Inner projections for two electrons on a ring

Two spin-polarized electrons on a ring have H = ½(p₁² + p₂²) + V, with V = 0.8/r along the chord r, for unit radius. For a radius of 0.8 bohr the energy is E/0.64 hartree. E is the lowest level with total angular momentum 0.

Bounds are rounded outwards (lower ones down, upper ones up). Gaps come from the printed numbers.

Write the state as f(r) times the free state with momenta −1 and 1. On f, H = 1 + K + V, and means ⟨…⟩ have the weight r²(4 − r²)^(1/2) on [0, 2]. Here Krᵏ = ¼k(k + 4) rᵏ − k(k + 1) rᵏ⁻², so Kr = −2/r + (5/4)r and Kr² = −6 + 3r². Its levels are 0, 3, 8, … ⟨Krᵏ⟩ = 0 and ⟨r⟩ = μ = (64/15)/π ≈ 1.358122 give ⟨r⁻¹⟩ = (5/8)μ, ⟨r²⟩ = 2, ⟨r³⟩ = (16/7)μ, ⟨r⁴⟩ = 5 and ⟨r⁵⟩ = (128/21)μ.

Schwarz's inequality gives V ≥ |g⟩⟨g|/⟨g²/V⟩ for any g. Choosing g = (K − ε)f makes this weaker repulsion solvable: it lifts as many of K's levels above ε as the quadratic form G = ⟨fg⟩ + ⟨g²/V⟩ has negative directions. Try f = 1 + (2/5)r, with Kf = −(4/5)/r + (1/2)r and 1/V = r/0.8:
⟨f²⟩ = ⟨1 + (4/5)r + (4/25)r²⟩ = 1 + (4/5)μ + 8/25 = 33/25 + (4/5)μ
⟨f Kf⟩ = ⟨−(4/5)/r − 8/25 + (1/2)r + (1/5)r²⟩ = −(1/2)μ − 8/25 + (1/2)μ + 2/5 = 2/25
⟨rf²⟩ = ⟨r + (4/5)r² + (4/25)r³⟩ = μ + 8/5 + (64/175)μ = 8/5 + (239/175)μ
⟨rf Kf⟩ = ⟨−4/5 − (8/25)r + (1/2)r² + (1/5)r³⟩ = −4/5 − (8/25)μ + 1 + (16/35)μ = 1/5 + (24/175)μ
⟨r(Kf)²⟩ = ⟨(16/25)/r − (4/5)r + (1/4)r³⟩ = (2/5)μ − (4/5)μ + (4/7)μ = (6/35)μ.
So G ≈ 0.37103 − 3.3721ε + 4.3185ε², negative from 0.133 to 0.648. Hence E − 1 ≥ 0.648. This f has the exact cusp, so (K + V)f = 8/25 + (1/2)r, with mean 0.65361 and variance 0.00372. Temple's bound with the free level 3 is 0.652.

At ε = 0.652, one level must be lifted:
f = 1 + 0.37r − 0.026r²
g = −0.74/r − 0.496 + 0.22126r − 0.061048r²
⟨fg⟩ ≈ ⟨−0.74/r − 0.7698 + 0.05698r + 0.033714r² − 0.028341r³ + 0.0015872r⁴⟩ ≈ −1.33316
⟨g²/V⟩ ≈ ⟨0.6845/r + 0.9176 − 0.10181r − 0.16142r² + 0.13689r³ − 0.033769r⁴ + 0.0046586r⁵⟩ ≈ 1.33218.
G ≈ −0.00098 < 0, so E − 1 ≥ 0.652. Bazley's projection on 1, 2, 4, 8 and 16 of K's eigenfunctions gives 0.589, 0.632, 0.6464, 0.6508 and 0.65205.

Building f from the first n of 1, r, r², …, with Rayleigh–Ritz in the same, encloses E − 1. Gaps are relative to V's shift of this level, about 0.652.
n | lower | upper | gap | time
2 | 0.65171 | 0.65259 | 0.13% | 9 ms
3 | 0.652466 | 0.652490 | 0.0037% | 10 ms
4 | 0.65248691 | 0.65248767 | 0.00012% | 10 ms
6 | 0.65248763219 | 0.65248763315 | 1.5×10⁻⁷% | 20 ms
So 1.65248763219 ≤ E ≤ 1.65248763315.